Limits on short-range order in an alloy on the NbO net

The infinite NbO net consists of the integer points (x, y, z) with one or two odd coordinates, with metric R² = x² + y² + z². A fraction θ of the sites hold solute atoms (n = 1), and the rest host atoms (n = 0). Each symmetry class of pairs has a mean P = ⟨nᵢnⱼ⟩ and a Warren–Cowley parameter α = (P − θ²)/(θ − θ²).

class | R² | example | pairs per site
1 | 1 | (1,0,0) to (1,1,0) | 2
2 | 2 | (1,0,0) to (0,1,0) | 4
3 | 3 | (1,1,0) to (0,0,1) | 4
4 | 4 | (0,1,0) to (2,1,0), a site at its midpoint | 2

Bound α₄ from both sides, over all arrangements with (θ, α₁, α₂, α₃) = (1/2, 0.25, 0.25, 0.05), (1/2, −0.6, 0.2, −0.1), (1/4, 0.3, −0.3, −0.25), (1/3, 0.2, −0.35, −0.35) or (1/3, −0.5, 0.2, −0.15).

An inequality that holds in every state of a small cluster can be averaged over all the cluster's symmetry images. That makes it a linear constraint on the moments (θ, P₁, P₂, P₃, P₄) in any configuration, periodic or not. Below, a, b, c, … are the values on a cluster's sites, in order, and brackets give the classes of their pairs. Coexisting domains of periodic structures attain any weighted mean of their moments.

For (1/2, 0.25, 0.25, 0.05), P = (1 + α)/4.
Trivially P₁ ≥ 0, so α₁ ≥ −1. Let I be solute atoms only where x + y + z ≡ 0 mod 2 (6-site cell, space group Pm-3m), with moments (1/2, 0, 1/2, 0, 1/2). Pure I attains it.
On the pair a (1,0,0), b (1,1,0) [in class 1], L₁ = ⟨b(1−a)⟩ = θ − P₁ ≥ 0.
P₁ = θ − L₁ ≤ 1/2, so α₁ ≤ 1. Let II be the pure host, with moments (0, 0, 0, 0, 0). Let III be the pure solute, with moments (1, 1, 1, 1, 1). The mixture (1/2) II + (1/2) III attains it.

Now fix α₁ = 0.25, so that P₁ = 5/16.
On the equilateral triangle a (1,0,0), b (0,1,0), c (0,0,1) [all pairs in class 2], the integer N = a+b+c has ⟨N⟩ = 3θ and ⟨N²⟩ = 3θ + 6P₂, so (N−1)(N−2) ≥ 0 gives L₂ = 1 − 3θ + 3P₂ ≥ 0.
P₂ = (3θ + L₂ − 1)/3 ≥ 1/6, so α₂ ≥ −1/3. Let IV be solute atoms only at (1,2,0), (0,0,1), (1,0,1), (1,2,1), (1,2,2), (0,0,3), (0,1,3), (0,3,3), with periods (2,0,0), (0,4,0), (0,0,4) (24-site cell, space group P4₂/mmc), with moments (1/3, 1/8, 0, 1/12, 1/6). Let V be solute atoms only where x ≡ 0 mod 2 (6-site cell, space group P4/mmm), with moments (1/2, 1/3, 1/6, 0, 1/2). Let VI be host atoms only where x + y ≡ 0 mod 2 (3-site cell, space group I4/mmm), with moments (2/3, 1/3, 1/3, 2/3, 2/3). The mixture (1/10) IV + (4/5) V + (1/10) VI attains it.
On (1,0,0), (0,1,0) [in class 2], L₃ = ⟨b(1−a)⟩ = θ − P₂ ≥ 0.
P₂ = θ − L₃ ≤ 1/2, so α₂ ≤ 1. The mixture (5/16) II + (3/8) I + (5/16) III attains it.

Now fix α₂ = 0.25, so that P₁ = 5/16 and P₂ = 5/16.
On (1,0,0), (1,1,0), (0,0,1) [ab in class 1; ac in 2; bc in 3], (b+c−a)(b+c−a−1) ≥ 0 gives L₄ = θ − P₁ − P₂ + P₃ ≥ 0.
P₃ = P₁ + P₂ + L₄ − θ ≥ 1/8, so α₃ ≥ −1/2. The mixture (1/8) II + (3/16) I + (9/16) V + (1/8) III attains it.
On (1,1,0), (0,0,1) [in class 3], L₅ = ⟨b(1−a)⟩ = θ − P₃ ≥ 0.
P₃ = θ − L₅ ≤ 1/2, so α₃ ≤ 1. The mixture (5/16) II + (9/16) VI + (1/8) III attains it.

Now fix α₃ = 0.05, so that P₁ = 5/16, P₂ = 5/16 and P₃ = 21/80.
On (1,0,0), (0,1,0), (2,1,0) [ab, ac in 2; bc in 4], (b+c−a)(b+c−a−1) ≥ 0 gives L₆ = θ − 2P₂ + P₄ ≥ 0.
P₄ = 2P₂ + L₆ − θ ≥ 1/8, so α₄ ≥ −1/2. Let VII be solute atoms only at (1,0,0), (0,1,0), (0,0,1), (0,1,1), (1,1,2), (1,0,3), with periods (2,2,0), (2,0,2), (0,2,2) (12-site cell, space group Ima2), with moments (1/2, 1/4, 1/4, 1/4, 0). Let VIII be solute atoms only where x + y + z ≡ 0, 1, 2 mod 6 (18-site cell, space group P-3m1), with moments (1/2, 1/3, 1/3, 1/4, 1/6). The mixture (1/40) II + (7/20) VII + (3/5) VIII + (1/40) III attains it.
On (0,1,0), (2,1,0) [in class 4], L₇ = ⟨b(1−a)⟩ = θ − P₄ ≥ 0.
P₄ = θ − L₇ ≤ 1/2, so α₄ ≤ 1. Let IX be solute atoms only at (0,0,1), (0,1,1), with periods (2,0,0), (0,2,0), (0,0,2) (6-site cell, space group P4₂/mmc), with moments (1/3, 1/6, 0, 0, 1/3). The mixture (3/40) II + (19/40) IX + (19/120) I + (7/80) VI + (49/240) III attains it. These bounds on α₄ span 75% of a lone pair's range, −1 to 1.

For (1/2, −0.6, 0.2, −0.1), P = (1 + α)/4, so P₁ = 1/10, P₂ = 3/10 and P₃ = 9/40.
On (0,1,0), (1,1,0), (2,1,0) [ab, bc in 1; ac in 4], (a+b+c−1)(a+b+c−2) ≥ 0 gives L₈ = 1 − 3θ + 2P₁ + P₄ ≥ 0.
P₄ = 3θ + L₈ − 1 − 2P₁ ≥ 3/10, so α₄ ≥ 1/5. Let X be solute atoms only where 2x + 2y + z ≡ 0, 1 mod 4 (12-site cell, space group P4/nmm), with moments (1/2, 1/12, 1/3, 1/4, 1/3). Let XI be solute atoms only at (3,0,0), (0,1,0), (2,1,0), (1,2,0), (1,3,0), (0,0,1), (1,0,1), (2,1,1), (0,2,1), (1,1,2), (1,0,3), (0,1,3), with periods (2,2,2), (2,−2,2), (−2,2,2) (24-site cell, space group I-43d), with moments (1/2, 1/8, 1/4, 1/4, 1/4). The mixture (1/10) I + (3/10) X + (3/5) XI attains it.
P₄ = θ − L₇ ≤ 1/2, so α₄ ≤ 1. Let XII be solute atoms only where x + z ≡ 0 mod 2 (3-site cell, space group I4/mmm), with moments (1/3, 0, 0, 1/3, 1/3). Let XIII be solute atoms only at (1,0,0), (1,1,0), (0,0,1), with periods (2,0,0), (0,2,0), (0,0,2) (6-site cell, space group Pmmm), with moments (1/2, 1/6, 1/6, 1/3, 1/2). The mixture (3/40) XII + (2/5) I + (9/20) XIII + (3/40) VI attains it. These bounds on α₄ span 40% of a lone pair's range, −1 to 1. They rule out α₄ = 0.

For (1/4, 0.3, −0.3, −0.25), P = (1 + 3α)/16, so P₁ = 19/160, P₂ = 1/160 and P₃ = 1/64.
On the centred square a (1,0,0), b (0,1,0), c (1,1,0), d (2,1,0), e (1,2,0) [ac, bc, cd, ce in 1; ab, ad, be, de in 2; ae, bd in 4], N = a+b−c+d+e has ⟨N⟩ = 3θ and ⟨N²⟩ = 5θ − 8P₁ + 8P₂ + 4P₄, so N(N−1) ≥ 0 gives L₉ = θ − 4P₁ + 4P₂ + 2P₄ ≥ 0.
P₄ = (4P₁ + L₉ − θ − 4P₂)/2 ≥ 1/10, so α₄ ≥ 1/5. Let XIV be solute atoms only at (0,0,1), (0,1,1), with periods (0,2,0), (2,0,2), (2,0,−2) (12-site cell, space group P4₂/mcm), with moments (1/6, 1/12, 0, 0, 1/12). Let XV be solute atoms only at (0,−1,−1), (0,−1,0), (2,1,0), (0,3,0), (1,3,0), (2,3,0), (3,3,0), (0,−1,1), (0,0,1), (0,1,1), (2,1,1), (1,−2,2), (1,2,2), (3,2,2), (3,3,2), (1,−2,3), (0,0,3), (1,0,3), (2,0,3), (3,0,3), (1,2,3), (1,−2,4), (1,2,4), (1,3,4), (1,4,4), (0,−1,5), (0,0,5), (0,1,5), with periods (4,0,0), (2,6,0), (2,0,6) (108-site cell, space group Ibam), with moments (7/27, 1/9, 1/108, 5/216, 2/27). Let XVI be solute atoms only at (0,0,1), (1,0,1), (0,0,3), (0,1,3), with periods (2,0,0), (0,2,0), (0,0,4) (12-site cell, space group P4₂/mmc), with moments (1/3, 1/6, 0, 0, 1/4). Let XVII be solute atoms only where 5x − 2y − z ≡ 0, 1, 6, 11 mod 12 (18-site cell, space group C2/c), with moments (1/3, 1/6, 1/18, 1/18, 1/18). The mixture (11/25) XIV + (27/200) XV + (9/100) IV + (49/200) XVI + (9/100) XVII only reaches 157/450.
P₄ = θ − L₇ ≤ 1/4, so α₄ ≤ 1. The mixture (21/80) II + (9/320) XII + (111/160) IX + (1/160) I + (3/320) VI attains it. These bounds on α₄ span 60% of a lone pair's range, −1/3 to 1. They rule out α₄ = 0.

For (1/3, 0.2, −0.35, −0.35), P = (1 + 2α)/9, so P₁ = 7/45, P₂ = 1/30 and P₃ = 1/30.
On a (1,0,−1), b (0,−1,0), c (1,−1,0), d (2,−1,0), e (1,0,0), f (0,1,0), g (1,1,0), k (2,1,0), l (0,−1,1), m (2,−1,1), o (0,0,1), p (1,0,1), r (2,0,1), s (0,1,1), t (2,1,1), u (1,0,2), add these lines, whose means follow the arrows:
  −(b + d + f + k + l + m + s + t) − 2(a + c + g + o + r + u) − 4(e + p) → −28θ
  2ep → 2P₁
  2(ac + ag + cp + eo + er + gp + ou + ru) + be + de + ef + ek + lp + mp + ps + pt → 24P₂
  2(co + cr + go + gr) + ab + ad + af + ak + bp + dp + el + em + es + et + fp + kp + lu + mu + su + tu → 24P₃
  2(ap + cg + eu + or) + bd + fk + ls + mt → 12P₄
Over 2¹⁶ states the least sum is −6, so L₁₀ = 3 − 14θ + P₁ + 12P₂ + 12P₃ + 6P₄ ≥ 0.
P₄ = (14θ + L₁₀ − 3 − P₁ − 12P₂ − 12P₃)/6 ≥ 16/135, so α₄ ≥ 1/30. Let XVIII be solute atoms only where 7x − 4y − z ≡ 0, 1, 8, 15 mod 16 (24-site cell, space group C2/c), with moments (1/4, 1/12, 0, 1/48, 1/24). Let XIX be solute atoms only at (0,0,1), (1,0,1), (0,1,3), with periods (2,2,0), (2,0,2), (0,2,2) (12-site cell, space group Imm2), with moments (1/4, 1/12, 1/24, 0, 0). Let XX be solute atoms only at (0,0,−1), (0,1,−1), (0,−1,0), (0,1,0), (0,3,0), (0,−1,1), (0,0,1), (0,1,1), (1,2,2), (0,0,3), with periods (2,0,0), (1,3,3), (1,3,−3) (27-site cell, space group I4/mmm), with moments (10/27, 5/27, 1/27, 1/27, 5/27). The mixture (8/45) XVIII + (4/45) XIX + (2/15) XVII + (3/5) XX only reaches 1/15.
P₄ = θ − L₇ ≤ 1/3, so α₄ ≤ 1. The mixture (17/270) II + (1/90) XII + (38/45) IX + (1/27) I + (2/45) VI attains it. These bounds on α₄ span 64% of a lone pair's range, −1/2 to 1. They rule out α₄ = 0.

For (1/3, −0.5, 0.2, −0.15), P = (1 + 2α)/9, so P₁ = 0, P₂ = 7/45 and P₃ = 7/90.
On a cluster of 16 sites, optimized weights (not listed), checked on all 2¹⁶ states, give L₁₁ = 15 − 68θ + 53P₁ + 36P₂ + 20P₃ + 8P₄ ≥ 0.
P₄ = (68θ + L₁₁ − 15 − 53P₁ − 36P₂ − 20P₃)/8 ≥ 23/360, so α₄ ≥ −17/80. Let XXI be solute atoms only where x + 2y + z ≡ 1 mod 4 (6-site cell, space group Cmcm), with moments (1/3, 0, 1/12, 1/6, 1/6). Let XXII be solute atoms only at (0,1,0), (0,0,1), (1,0,2), (0,0,3), with periods (2,0,0), (0,2,0), (0,0,4) (12-site cell, space group P4₂/mmc), with moments (1/3, 0, 1/6, 0, 1/4). Let XXIII be solute atoms only where x + y + z ≡ 0 mod 3 (9-site cell, space group P-3m1), with moments (1/3, 0, 1/6, 1/12, 0). The mixture (2/15) XXI + (1/5) XXII + (2/3) XXIII only reaches −7/40.
P₄ = θ − L₇ ≤ 1/3, so α₄ ≤ 1. Let XXIV be solute atoms only at (0,1,0), with periods (2,0,0), (0,2,0), (0,0,2) (6-site cell, space group P4/mmm), with moments (1/6, 0, 0, 0, 1/6). Let XXV be solute atoms only at (1,0,0), (0,0,1), with periods (2,0,0), (0,2,0), (0,0,2) (6-site cell, space group P4/mmm), with moments (1/3, 0, 1/6, 0, 1/3). The mixture (1/6) XXIV + (7/30) XII + (13/30) XXV + (1/6) I attains it. These bounds on α₄ span 81% of a lone pair's range, −1/2 to 1.

The searches whose results were kept took 3 s.